Consistent marginals for the spin-1 Ising bond-alternating chain with single-ion anisotropy, a field along z and biquadratic exchange

Each cell n ∈ ℤ has spins aₙ and bₙ of length 1 (ħ = 1), and

H = Σₙ [aˣₙbˣₙ + 2 bˣₙaˣₙ₊₁ − (aᶻₙ)² − (bᶻₙ)² − 1.5 (aᶻₙ + bᶻₙ) + (aₙ·bₙ)²].

Bound the ground-state energy per cell, e, by requiring a cluster's density matrix to look translation invariant.

Gaps and percentages come from the printed, rounded numbers, unless stated otherwise.

On the consecutive sites a₁, b₁, a₂, sharing each term equally among its copies gives

K = aˣ₁bˣ₁ + 2 bˣ₁aˣ₂ − (1/2) [(aᶻ₁)² + (aᶻ₂)²] − (bᶻ₁)² − (3/4) (aᶻ₁ + aᶻ₂) − (3/2) bᶻ₁ + (a₁·b₁)²,

whose translates add up to H. The sectors of K begin at −4.4029 for even parity of the number of steps down from all spins up and −3.854 for odd. So e ≥ −4.4029 (bounds are verified and rounded outwards). Averaged over translations, the true state has the same reduced density matrix (marginal) on a₁ and a₂, and minimizing ⟨K⟩ under that condition raises the bound to −4.3102. To see what matters, each row below requires one more operator to have the same mean on all its copies in the cluster. Each was picked for its gain and simplicity, from up to 13 tried at that step.

operator | copies' means in the previous optimal density matrix | e ≥ | part of the full gain so far
(aᶻₙ)² | 0.97, 0.89 | −4.3417 | 66%
(aˣₙ)² | 0.50, 0.68 | −4.3102 | 100%

The multipliers of these conditions add terms that cancel between translates. Rounded, they give the certificate

K′ = aˣ₁bˣ₁ + 2 bˣ₁aˣ₂ + 0.5 (aᶻ₁)² − 1.5 (aᶻ₂)² − (bᶻ₁)² − 0.75 aᶻ₁ − 0.75 aᶻ₂ − 1.5 bᶻ₁ + (a₁·b₁)² − 0.25 (aˣ₁)² + 0.25 (aˣ₂)².

The sectors of K′ begin at −4.3136 for even parity and −4.288 for odd. So e ≥ −4.3136. The last row's −4.3102 uses the multipliers before rounding, in a separate certificate.

On a₁…b₂, equal shares give −4.572, and equal marginals on a₁b₁ and a₂b₂ give −4.286.

operator | copies' means in the previous optimal density matrix | e ≥ | part of the full gain so far | lost if only this row is dropped (from unrounded values)
(aᶻₙ)² | 0.98, 0.79 | −4.417 | 54% | 16%
(bᶻₙ)² | 0.86, 0.99 | −4.329 | 85% | 0.6%
aᶻₙ(bˣₙ)² | 0.59, 0.43 | −4.304 | 94% | 2%
(aˣₙ)² | 0.52, 0.61 | −4.295 | 97% | 4%
bᶻₙ | 0.911, 0.924 | −4.290 | 99% | 2%

Rounded, the multipliers of these conditions give

K″ = 0.5 aˣ₁bˣ₁ + 0.5 aˣ₂bˣ₂ + 2 bˣ₁aˣ₂ + 0.5 (aᶻ₁)² − 1.5 (aᶻ₂)² − 0.75 (bᶻ₁)² − 0.25 (bᶻ₂)² − 0.75 aᶻ₁ − 0.75 aᶻ₂ − 1.5 bᶻ₁ + 0.5 (a₁·b₁)² + 0.5 (a₂·b₂)² − 0.25 (aˣ₁)² + 0.25 (aˣ₂)².

The multiplier of aᶻₙ(bˣₙ)² rounds to zero. The sectors of K″ begin at −4.3014 for even parity and −4.200 for odd. So e ≥ −4.302. The last row's −4.290 uses the multipliers before rounding, and the full −4.286 uses all the conditions, in separate certificates.

Matrix-product states of bond dimension χ give e ≤ −4.259 (χ = 2), −4.2661 (χ = 4) and −4.2670 (χ = 8 to 32). The best product state found has −4.0455, so the correlation energy is about 0.2215. The table's three lower bounds impose no condition, equal means for the terms of H, and equal marginals. The gap from the third to −4.2670 is given relative to the correlation energy.

best cluster tried of each length | states | no condition | terms of H | marginals | gap | time
a₁b₁a₂ | 27 | −4.4029 | −4.331 | −4.3102 | 20% | 0.4 s
a₁…b₂ | 81 | −4.572 | −4.303 | −4.286 | 8.6% | 0.06 s
a₁…a₃ | 243 | −4.339 | −4.281 | −4.2730 | 2.7% | 0.4 s

Hence −4.2730 ≤ e ≤ −4.2670. The lower bound comes from the marginals on a₁…a₃, by a separate certificate that is not printed. On a₁…a₃, operators outside H close 57% of the gap left at −4.281.

uncertified mean | optimum on 3 spins | on 5 | trial state
aˣₙbˣₙ | −0.210 | −0.149 | −0.130
bˣₙaˣₙ₊₁ | −0.258 | −0.247 | −0.239
(aᶻₙ)² | 0.938 | 0.937 | 0.941
(bᶻₙ)² | 0.926 | 0.936 | 0.941
aᶻₙ | 0.932 | 0.931 | 0.935
bᶻₙ | 0.915 | 0.929 | 0.935
(aₙ·bₙ)² | 1.049 | 1.034 | 1.030
(aˣₙ)² | 0.568 | 0.570 | 0.566

The optimum has entropy 0.17 bits on a₁b₁a₂ but 0.35 on a₁, a drop that no translation-invariant state can have. On a₁…a₃ the drop is 0.19 bits.

With coefficient g on O = (aₙ·bₙ)², equal marginals within a₁…a₃ and freshly optimized trial states with χ ≤ 16 give:

g | e ≥ | e ≤ | product state | gap | ⟨O⟩ at the optimum | in the trial state
0.25 | −5.067 | −5.054 | −4.844 | 6.2% | 1.099 | 1.082
0.5 | −4.7964 | −4.7872 | −4.5674 | 4.2% | 1.065 | 1.055
1 | −4.2730 | −4.2670 | −4.0455 | 2.7% | 1.034 | 1.030
1.5 | −3.7599 | −3.7553 | −3.5369 | 2.1% | 1.020 | 1.018
2 | −3.2516 | −3.2477 | −3.0324 | 1.8% | 1.014 | 1.013